Spin conditions in density-matrix bounds: MnF, (6e, 6o)

The bond length is set to 1.75 Å. H is the Coulomb Hamiltonian of 6 electrons in the 6 natural orbitals of a CASSCF/cc-pVDZ solution, averaged equally over ⁵A₁ and ⁷A₁, with 14 inner orbitals (8 a₁, 3 b₁, 3 b₂) kept full. This finite model is defined by its integrals in double precision, and its lower bounds say nothing about the continuum.

Orbitals (C2v labels; main atomic weights):
1 (a₁): σ on Mn; Mn 4s 50%, Mn 3d 45%
2 (a₁), 3 (a₂): Mn 3dδ
4 (b₁), 5 (b₂): Mn 3dπ
6 (a₁): σ on Mn; Mn 3d 49%, Mn 4s 34%, non-valence 12%

The determinant Φ with occupations |211110⟩ and unpaired spins up lies at −1249.2074 hartree. E is H's lowest quintet eigenvalue, in millihartree (mEh) from there, and −E will be called the correlation energy. How much does each way of imposing the spin tighten the lower bound, and can the bounds order the quintet and the septet of this H?

Energy bounds are rounded outwards (lower ones down, upper ones up). The gaps and percentages that follow come from the printed numbers, and are rounded up where marked ≤.

⟨H⟩ is linear in the one- and two-electron density matrices (the moments), so its minimum under conditions that every state obeys is a lower bound, here certified in interval arithmetic. The minimizing moments are called the optimum. With annihilators a, occupations n = a†a and their total N, ⟨B†B⟩ ≥ 0 for any linear combination B of monomials aa (D), a†a† (Q) or a†a (G). For aaa (T1) or a†aa (T2), the three-electron terms cancel in ⟨B†B + BB†⟩ ≥ 0. T2′ is ⟨B†B + CC†⟩ ≥ 0, where C is of type a†aa and B adds single annihilators to it.

Full CI (11 ⁵A₁ functions) gives a state Ψ with the leading weights |211110⟩ 0.427, |111111⟩ 0.373, |011112⟩ 0.200 and occupations 1.227, 1.000, 1.000, 1.000, 1.000, 0.773. With such a weight, Φ may lie well above the Hartree–Fock determinant, which would make relative gaps look smaller. Ψ proves E ≤ −120.142 and is numerically exact, so a lower bound's gap to that is its own slack. The lowest singlet (¹A₁, led by |211110⟩ 0.220, |111111⟩ 0.193) is at most 66.1, the lowest triplet (³A₁, led by |121110⟩ 0.309, |021111⟩ 0.209) is at most 9.4 and the lowest septet (⁷A₁, led by |111111⟩ 1.00) is at most −152.934.

With only ⟨X(N − 6)⟩ = 0, for X = 1 or a†a, every spin is admitted, so the septet caps the bound at −152.934. ⟨X(S_z − 2)⟩ = 0 admits every S ≥ 2, so the septet caps that bound at −152.934. ⟨S²⟩ = 6 on spin-averaged moments admits mixtures, such as 3/5 triplet and 2/5 septet (3/5×2 + 2/5×12 = 6). Those trial states give 3/5×9.4 + 2/5×(−152.934) ≈ −55.5, which is above E, so this mixture does no harm. One can also fix ⟨S²⟩ together with any S_z of the quintet. In the top component, S_z = 2, which is Ψ's and has 5 ↑ and 1 ↓ electrons, ⟨S₋S₊⟩ = 6 − 2×3 = 0, so ⟨XS₊⟩ = 0 as well.

Lower bounds on E, with gaps over the correlation energy:
imposed | moments | DQG | DQG+T1 | DQG+T1+T2′ | seconds | ⟨S²⟩ at DQG
no spin | 120 | −153.0 (27%) | −153.0 (27%) | −153.0 (27%) | 0.03/0.04/0.1 | 12.00
S², averaged | 120 | −121.534 (1.2%) | −120.148 (0.0050%) | −120.143 (≤ 0.00084%) | 0.03/0.06/0.2 | 6.00
S_z = 2 alone | 276 | −153.0 (27%) | −153.0 (27%) | −153.0 (27%) | 0.05/0.09/0.4 | 12.00
S², S_z = 0 | 276 | −121.424 (1.1%) | −120.147 (0.0042%) | −120.143 (≤ 0.00084%) | 0.07/0.2/0.8 | 6.00
S², S_z = 1 | 276 | −120.615 (0.39%) | −120.147 (0.0042%) | −120.143 (≤ 0.00084%) | 0.09/0.1/0.8 | 6.00
S², S_z = 2, S₊ | 276 | −120.143 (≤ 0.00084%) | −120.143 (≤ 0.00084%) | −120.143 (≤ 0.00084%) | 0.07/0.1/0.5 | 6.00

The top component closes 99.9% of the averaged DQG gap. In a true quintet, the projection theorem gives that component's n↑, n↓ = n/2 ± 1/3 ⟨s·S⟩ for an orbital with occupation n and spin s. At the DQG optima (uncertified):
orbital | n↑, n↓ in Ψ | top component | averaged n | averaged ⟨s·S⟩ | implied n↑, n↓
1 | 0.676, 0.551 | 0.676, 0.551 | 1.247 | 0.147 | 0.673, 0.575
2 | 0.966, 0.034 | 0.966, 0.034 | 1.000 | 1.233 | 0.911, 0.089
3 | 0.966, 0.034 | 0.966, 0.034 | 1.000 | 1.233 | 0.911, 0.089
4 | 0.971, 0.029 | 0.971, 0.029 | 1.000 | 1.630 | 1.043, −0.043
5 | 0.971, 0.029 | 0.971, 0.029 | 1.000 | 1.630 | 1.043, −0.043
6 | 0.449, 0.324 | 0.449, 0.324 | 0.753 | 0.126 | 0.419, 0.335
No quintet has n₄↑ = 1.043, n₄↓ = −0.043, n₅↑ = 1.043 or n₅↓ = −0.043.

With S_z = 2 alone, the DQG optimum breaks ⟨XS₊⟩ = 0 for X = a†₁↓a₁↑.
term of XS₊ | Ψ | that optimum
n₁↓ − n₁↑n₁↓ | 0.124 | 0.167
a†₁↓a†₂↑a₂↓a₁↑ | −0.065 | 0.167
a†₁↓a†₃↑a₃↓a₁↑ | −0.065 | 0.167
a†₁↓a†₄↑a₄↓a₁↑ | −0.060 | 0.167
a†₁↓a†₅↑a₅↓a₁↑ | −0.060 | 0.167
a†₁↓a†₆↑a₆↓a₁↑ | 0.124 | 0.167
sum | −0.002 (0 before rounding) | 1.002

With averaged moments, the DQG optimum violates T1, for example on orbitals 1 [σ on Mn], 4 [Mn 3dπ] and 6 [σ on Mn]. Take B₁ = a₆↓a₆↑a₄↑, B₂ = a₆↑a₄↓a₁↑ and B₃ = a₆↑a₄↑a₁↓ (braces are anticommutators).
rounded mean of | averaged Ψ | DQG
{B₁†, B₁} = n₄↑n₆↑n₆↓ + (1−n₄↑)(1−n₆↑)(1−n₆↓) = 1 − n₄↑ − n₆↑ − n₆↓ + n₄↑n₆↑ + n₄↑n₆↓ + n₆↑n₆↓ | 0.313 | 0.358
{B₂†, B₂} = n₁↑n₄↓n₆↑ + (1−n₁↑)(1−n₄↓)(1−n₆↑) | 0.153 | 0.047
{B₃†, B₃} = n₁↓n₄↑n₆↑ + (1−n₁↓)(1−n₄↑)(1−n₆↑) | 0.062 | 0.045
{B₁†, B₂} = −[n₆↑ + (1−n₆↑)]a†₄↑a†₆↓a₄↓a₁↑ = −a†₄↑a†₆↓a₄↓a₁↑ | 0.191 | 0.115
{B₁†, B₃} = [n₄↑n₆↑ − (1−n₄↑)(1−n₆↑)]a†₆↓a₁↓ = −(1 − n₄↑ − n₆↑)a†₆↓a₁↓ | −0.096 | −0.055
{B₂†, B₃} = [n₆↑ + (1−n₆↑)]a†₁↑a†₄↓a₄↑a₁↓ = a†₁↑a†₄↓a₄↑a₁↓ | −0.029 | 0.045
For B = B₁ − 2B₂ + 2B₃, the last column gives ⟨B†B + BB†⟩ = 0.358 + 4×0.047 + 4×0.045 − 4×0.115 − 4×0.055 − 8×0.045 = −0.314, against 0.257 in the averaged Ψ.

With averaged moments, the DQG optimum violates T2, for example on orbitals 1 [σ on Mn], 2, 3 [Mn 3dδ] and 6 [σ on Mn]. Take B₁ = a†₃↓a₃↑a₂↑, B₂ = a†₆↓a₂↑a₁↑ and B₃ = a†₆↓a₆↑a₂↑.
rounded mean of | averaged Ψ | DQG
{B₁†, B₁} = n₂↑n₃↑(1−n₃↓) + (1−n₂↑)(1−n₃↑)n₃↓ = n₃↓ + n₂↑n₃↑ − n₂↑n₃↓ − n₃↑n₃↓ | 0.667 | 0.666
{B₂†, B₂} = n₁↑n₂↑(1−n₆↓) + (1−n₁↑)(1−n₂↑)n₆↓ | 0.404 | 0.359
{B₃†, B₃} = n₂↑n₆↑(1−n₆↓) + (1−n₂↑)(1−n₆↑)n₆↓ | 0.153 | 0.044
{B₁†, B₂} = [n₂↑ + (1−n₂↑)]a†₃↑a†₆↓a₃↓a₁↑ = a†₃↑a†₆↓a₃↓a₁↑ | −0.197 | −0.251
{B₁†, B₃} = [n₂↑ + (1−n₂↑)]a†₃↑a†₆↓a₆↑a₃↓ = a†₃↑a†₆↓a₆↑a₃↓ | −0.034 | −0.091
{B₂†, B₃} = −[n₂↑(1−n₆↓) − (1−n₂↑)n₆↓]a†₁↑a₆↑ = −(n₂↑ − n₆↓)a†₁↑a₆↑ | −0.098 | −0.124
For B = B₁ + B₂ + 3B₃, the last column gives ⟨B†B + BB†⟩ = 0.666 + 0.359 + 9×0.044 − 2×0.251 − 6×0.091 − 6×0.124 = −0.371, against 1.262 in the averaged Ψ.

The septet is bounded with averaged moments and ⟨S²⟩ = 12. With the top component's bounds and the two trial energies, that encloses its height above the quintet.
conditions | septet ≥ | at least | at most
DQG | −152.935 | −152.935 − (−120.142) = −32.793 | −152.934 − (−120.143) = −32.791
DQG+T1 | −152.935 | −152.935 − (−120.142) = −32.793 | −152.934 − (−120.143) = −32.791
DQG+T1+T2′ | −152.935 | −152.935 − (−120.142) = −32.793 | −152.934 − (−120.143) = −32.791
DQG proves that the septet is the lower of the two in these orbitals, and the last rung pins the splitting to a width of 0.002, or 0.0061% of the trial energies' difference.